Bound states of a waveguide junction with four leads

· · A B · · ·
· · · C · ↑ ·
↑ · D E F G H
I J K · L · ↓
· ↓ · · · · ·

The lettered columns are 4, 4, 4, 3, 4, 3 and 5 wide, and the rows, from the top, 4, 3, 4 and 5 high. Each arrow continues its row or column to infinity. With hard walls, bound the eigenvalues λₙ of −∇² below the continuum.

Bounds are rounded outwards (lower ones down, upper ones up). Gaps and binding energies come from the printed numbers.

The leads are 3, 4 and 5 wide, so the continuum's edge is π²/25 = 0.3947842. Hersch's method gives each shared border its own number p, and adds p∫ψ² over that border to the energy on one side and −p∫ψ² on the other, which changes nothing in total. Each piece then separates into intervals with these Robin coefficients at their ends (∞ at walls), and λ₁ is at least the lowest piece's level. The table gives each interval's two coefficients and its ground state, with rounded constants and coordinates measured within the piece, and adds up the exact levels, each rounded down.

piece | x ends: ground state | y ends: ground state | level ≥
A | (∞, −0.5): sinh(0.479x) | (∞, ∞): sin(πy/4) | −0.230 + 0.616 = 0.386
B | (0.5, ∞): sin(0.725(3−x)) | (−0.5, ∞): sinh(0.479(4−y)) | 0.525 − 0.230 = 0.295
C | (∞, ∞): sin(πx/3) | (−0.9, 0.5): cosh(0.902(3−y) + 0.62) | 1.096 − 0.815 = 0.281
D | (∞, 0.3): sin(0.523x) | (−0.2, ∞): sin(0.190(4−y)) | 0.273 + 0.036 = 0.309
E | (−0.3, 0.2): cosh(0.321(3−x) + 0.73) | (∞, 0.9): sin(0.632y) | −0.104 + 0.399 = 0.295
F | (−0.2, 0.3): sinh(0.176(4−x) + 0.67) | (0.5, ∞): sin(0.572(4−y)) | −0.031 + 0.327 = 0.296
G | (−0.3, 0.2): cosh(0.321(3−x) + 0.73) | (∞, 0.9): sin(0.632y) | −0.104 + 0.399 = 0.295
H | (−0.2, ∞): (5−x) | (0.32, ∞): sin(0.529(4−y)) | 0.279
I | (∞, −0.2): sin(0.190x) | (∞, 0.57): sin(0.487y) | 0.036 + 0.237 = 0.273
J | (0.2, 0): cos(0.198(4−x)) | (0.57, ∞): sin(0.487(5−y)) | 0.039 + 0.237 = 0.276
K | (0, ∞): cos(πx/8) | (∞, 0.2): sin(0.406y) | 0.154 + 0.164 = 0.318
L | (∞, ∞): sin(πx/4) | (∞, −0.5): sinh(0.493y) | 0.616 − 0.243 = 0.373

The leads at I and J, with p = −0.57, have π²/16 − 0.57² ≥ 0.291, the lead at G, with p = −0.9, has π²/9 − 0.9² ≥ 0.286 and the lead at H, with p = −0.32, has π²/25 − 0.32² ≥ 0.292. So λ₁ ≥ 0.273.

Cutting off a lead 1.5 widths down with a Robin wall of coefficient κ leaves a tail that costs at least its threshold minus κ². So λₙ is at least the smaller of that and the cut region's n-th level, which finite elements bound by Lehmann–Goerisch. The same functions, with tails that decay at the rate κ, give upper bounds. Binding is the edge minus the upper bound.

n | widest lead's κ | lower | upper | binding/edge | gap/binding
1 | 0.2069 | 0.351925 | 0.351945 | 10.9% | 0.047%

Neumann cuts at the arrows' tails (Robin ones in narrower leads) leave level 2 at or above 0.3968, so exactly one level lies below the edge. The maps give the trial probabilities in percent (uncertified).

n = 1, with 6% in the leads:
 ·  · <1 <1  ·  ·  ·
 ·  ·  · <1  ·  ·  ·
 ·  ·  2 <1 <1 <1 <1
17 56 19  · <1  ·  ·